Blume–Emery–Griffiths model on the honeycomb lattice, with J₁, J₃, K₁, h and D

The infinite honeycomb lattice consists of the integer points (x, y) with x − y not divisible by 3, with metric R² = x² + xy + y². Each site has a spin S = 0 or ±1, and H = Σ J SᵢSⱼ + Σ K Sᵢ²Sⱼ² + Σ D Sᵢ² − Σ h Sᵢ, counting each pair once, with couplings labelled by symmetry class.

class | R² | example | pairs per site
1 | 1 | (1,0) to (0,1) | 3/2
3 | 4 | (−1,0) to (1,0) | 3/2

Bound the ground-state energy per site, E₀, for (J₁, J₃, K₁, h, D) = (3, −1, 1, 11, 2), (8, −2, 7, 8, 5) and (3, −1, −3, 3, 1).

With spatial averages M = ⟨S⟩, Q = ⟨S²⟩, C = ⟨SᵢSⱼ⟩ and X = ⟨Sᵢ²Sⱼ²⟩, the energy per site is E = (3/2)J₁C₁ + (3/2)J₃C₃ + (3/2)K₁X₁ − hM + DQ. An inequality that holds in every state of a small cluster can be averaged over all the cluster's symmetry images. That makes it a linear constraint on these moments in any configuration, periodic or not. Below, a, b, c, … are the values on a cluster's sites, in order, and brackets give the classes of their pairs. Each step adds a constraint that the last optimum violates, and minimizes E again. The steps were picked from a wider search, with the final certificate known.

For (3, −1, 1, 11, 2), E = −11M + 2Q + (9/2)C₁ − (3/2)C₃ + (3/2)X₁. Term by term, E ≥ −17 at the moments (M, Q, C₁, C₃, X₁) = (1, 0, −1, 1, 0).
On the site a (1,0), the integer N = a has ⟨N⟩ = M and ⟨N²⟩ = Q, so N(N−1) ≥ 0 gives L₁ = −M + Q ≥ 0. It was −1 at the last optimum; now linear programming gives E ≥ −15 at (1, 1, −1, 1, 0).
On (1,0), (0,1) [in class 1], (a+b−1)(a+b−2) ≥ 0 gives L₂ = 1 − 3M + Q + C₁ ≥ 0. It was −2; now E ≥ −23/3 at (1/3, 1, −1, 1, 0).
On the sites of L₂, (a+b)(a+b−1) ≥ 0 gives L₃ = −M + Q + C₁ ≥ 0. It was −1/3; now E ≥ −29/4 at (1/2, 1, −1/2, 1, 0).
On the sites of L₂, −a² − b² + a²b² ≥ −1 in all 3² states, so L₄ = 1 − 2Q + X₁ ≥ 0. It was −1; now E ≥ −6 at (1/2, 1/2, 0, 1, 0).
On (−1,0), (1,0) [in class 3], (a−b)(a−b−1) ≥ 0 gives L₅ = Q − C₃ ≥ 0. It was −1/2; now E ≥ −23/4 at (1/2, 1, −1/2, 1, 1).
On the sites of L₂, −a − b + a² + b² + ab − a²b² ≥ 0 in all 3² states, so L₆ = −2M + 2Q + C₁ − X₁ ≥ 0. It was −1/2; now E ≥ −21/4 at (1/2, 1/2, 0, 1/2, 0).
On the 4-site cluster a (1,0), b (2,0), c (0,1), d (1,2) [ab, ac in class 1; bc, bd, cd in a further class 2, with R² = 3; ad in 3], N = 3a+2b+2c−d has ⟨N⟩ = 6M and ⟨N²⟩ = 18Q + 24C₁ − 6C₃, so (N−3)(N−4) ≥ 0 gives L₇ = 2 − 7M + 3Q + 4C₁ − C₃ ≥ 0. It was −1/2; now E ≥ −5 at (2/3, 2/3, 1/3, 2/3, 1/3).
On a (1,−1), b (−1,0), c (1,0), d (2,0), e (0,1), add these lines, whose means follow the arrows:
  3b − 3c − 4(a + d + e) → −12M
  3b² − c² → 2Q
  3(ac + ce) → 6C₁
  −6bc → −6C₃
  2(a²c² + c²d² + c²e²) → 6X₁
  2(ad + ae + de) − 3(ab + be) → 0, in class 2
Over 3⁵ states the least sum is −6, so L₈ = 3 − 6M + Q + 3C₁ − 3C₃ + 3X₁ ≥ 0. It was −1/3; now E ≥ −39/8 at (3/4, 3/4, 1/2, 3/4, 1/2).
The certificate is E + 39/8 = 2L₂ + (7/4)L₄ + (3/8)L₅ + (11/8)L₆ + (3/8)L₈, in which no term is negative. From above, a search of periodic cells suggests S = 0 at (0,1), (2,1); otherwise S = +1, with periods (2,2), (−2,4) (8-site 2×2 cell). Per cell SᵢSⱼ sums to 6 over 12 and 9 over 12 pairs, which matches the optimum, so E₀ = −39/8.
Relative to the ordering energy (a uniformly random configuration’s energy minus this one’s), 2 + 39/8 = 55/8, the gap went 176%, 147%, 41%, 35%, 16%, 13%, 5.5%, 1.8%, 0, and dropping one constraint reopens it to 7.9% (L₄), 0.78% (L₅), 1.8% (L₆) or 1.8% (L₈). Dropping just L₂ costs nothing. For general couplings the multipliers are h − 3J₁ on L₂, (2h − 9J₃ − 12K₁ − 6D)/4 on L₄, (6h − 18J₁ − 21J₃ − 18K₁ − 6D)/8 on L₅, (18J₁ − 9J₃ − 18K₁ − 2h − 6D)/8 on L₆ and (6J₁ + 3J₃ + 6K₁ − 2h + 2D)/8 on L₈. Varying h alone, the proof holds for 21/2 ≤ h ≤ 25/2. Above 25/2 the structure is beaten by S = +1 everywhere, with moments (1, 1, 1, 1, 1).

For (8, −2, 7, 8, 5), E = −8M + 5Q + 12C₁ − 3C₃ + (21/2)X₁. With L₁ to L₈, E ≥ −7 at (−1/2, 1/2, −1, 1/2, 0).
On the sites of L₂, ab + a²b² ≥ 0 in all 3² states, so L₉ = C₁ + X₁ ≥ 0. It was −1; now E ≥ −9/4 at (3/8, 3/8, 0, 3/8, 0).
On the sites of L₇, N = 3a+2b+2c−d has ⟨N⟩ = 6M and ⟨N²⟩ = 18Q + 24C₁ − 6C₃, so (N−2)(N−3) ≥ 0 gives L₁₀ = 1 − 5M + 3Q + 4C₁ − C₃ ≥ 0. It was −1/8; now E ≥ −23/11 at (4/11, 9/22, 0, 9/22, 0).
On a (1,0), b (2,0), c (0,1), d (0,2) [ab, ac, cd in 1; bd in 3], −a² − c² − bd + a²b² + a²c² + c²d² ≥ −1 in all 3⁴ states, so L₁₁ = 1 − 2Q − C₃ + 3X₁ ≥ 0. It was −5/22; now E ≥ −2 at (1/3, 1/3, 0, 1/3, 0).
On a cluster of 9 sites, optimized weights (not listed), checked on all 3⁹ states, give L₁₂ = 96 − 125M − 43Q + 100C₁ − 168C₃ + 336X₁ ≥ 0. It was −16; now E ≥ −12/7 at (3/7, 3/7, 0, 1/7, 0).
The certificate is E + 12/7 = (3/56)L₁ + (40/7)L₃ + (9/2)L₉ + (1/56)L₁₂. Take S = +1 at (2,−2), (0,−1), (−2,0), (2,0), (4,0), (0,1), (5,1), (−2,2), (1,2), (3,2), (−1,3), (0,4); otherwise S = 0, with periods (4,4), (−4,8) (32-site 4×4 cell). Per cell SᵢSⱼ sums to 0 over 48 and 9 over 48 pairs, and the moments are (3/8, 3/8, 0, 3/16, 0), so −12/7 ≤ E₀ ≤ −27/16. The gap, (1/56)·(3/2) = 3/112, comes from L₁₂ = 3/2. The search did not close it.
Relative to the ordering energy, 8 + 27/16 = 155/16, the gap went 55%, 5.8%, 4.2%, 3.2%, 0.28%, and dropping one constraint widens it to 45% (L₉) or 3.2% (L₁₂). Dropping just L₁ or L₃ costs nothing. The simpler choice of S = +1 at (0,−1), (5,0), (0,1), (2,1), (1,3), (1,5); otherwise S = 0, with periods (3,3), (−3,6) (18-site 3×3 cell) has moments (1/3, 1/3, 0, 2/9, 0), so the certificate's nonzero term is L₁₂ = 8/3, and it lies (1/56)·(8/3) = 1/21 above the lower bound.

For (3, −1, −3, 3, 1), E = −3M + Q + (9/2)C₁ − (3/2)C₃ − (9/2)X₁. With L₁ to L₁₂, E ≥ −89/10 at (−1/5, 1, −1, 1, 1).
On the sites of L₇, N = 3a+2b+2c−d has ⟨N⟩ = 6M and ⟨N²⟩ = 18Q + 24C₁ − 6C₃, so (N−1)(N−2) ≥ 0 gives L₁₃ = 1 − 9M + 9Q + 12C₁ − 3C₃ ≥ 0. It was −16/5; now E ≥ −47/6 at (−5/9, 1, −1, 1, 1).
On the sites of L₇, N = 3a+2b+2c−d has ⟨N⟩ = 6M and ⟨N²⟩ = 18Q + 24C₁ − 6C₃, so N(N−1) ≥ 0 gives L₁₄ = −M + 3Q + 4C₁ − C₃ ≥ 0. It was −13/9; now E ≥ −121/16 at (1/6, 1, −11/24, 1, 1).
On a (1,0), b (2,0), c (0,1), d (0,2), add:
  a² + b² + c² + d² → 4Q
  ab + ac + cd → 3C₁
  −bd → −C₃
  −(a²b² + c²d²) → −2X₁
Over 3⁴ states the least sum is 0, so L₁₅ = 4Q + 3C₁ − C₃ − 2X₁ ≥ 0. It was −3/8; now E ≥ −15/2 at (1/3, 1, −1/3, 1, 1).
On the sites of L₈, add:
  b − 4(a + d + e) − 7c → −18M
  6c² + 2(a² + e²) → 10Q
  8(ac + ce) + 4cd → 20C₁
  −7bc → −7C₃
  4ae + 2(ad + de) − 4(ab + be) → 0, in class 2
Over 3⁵ states the least sum is −7, so L₁₆ = 7 − 18M + 10Q + 20C₁ − 7C₃ ≥ 0. It was −8/3; now E ≥ −71/10 at (1/5, 1, −3/5, 1/5, 1).
On a cluster of 10 sites, optimized weights (not listed), checked on all 3¹⁰ states, give L₁₇ = 8 − 32M + 51Q + 60C₁ − 24C₃ − 15X₁ ≥ 0. It was −16/5; now E ≥ −97/14 at (1/7, 1, −5/7, −1/7, 1).
The certificate is E + 97/14 = (9/14)L₆ + (3/14)L₁₅ + (3/56)L₁₇ + (31/8)(1 − Q) + (21/8)(1 − X₁). Take S = −1 at (2,−2), (0,−1), (−2,0), (2,0), (4,0), (0,1), (5,1), (−2,2), (1,2), (3,2), (−1,3), (0,4); otherwise S = +1, with periods (4,4), (−4,8) (32-site 4×4 cell). Per cell SᵢSⱼ sums to −24 over 48 and 12 over 48 pairs, and the moments are (1/4, 1, −1/2, 1/4, 1), so −97/14 ≤ E₀ ≤ −55/8. The gap, (3/14)·(1/4) = 3/56, comes from L₁₅ = 1/4. The search did not close it.
Relative to the ordering energy, −4/3 + 55/8 = 133/24, the gap went 37%, 17%, 12%, 11%, 4.1%, 0.97%, and dropping one constraint widens it to 3.1% (L₆), 1.4% (L₁₅) or 4.1% (L₁₇). The simpler choice of S = −1 at (0,−1), (5,0), (0,1), (2,1), (1,3), (1,5); otherwise S = +1, with periods (3,3), (−3,6) (18-site 3×3 cell) has moments (1/3, 1, −1/3, 5/9, 1), so the certificate's nonzero term is L₁₅ = 4/9, and it lies (3/14)·(4/9) = 2/21 above the lower bound.

The searches whose results were kept took 2 s.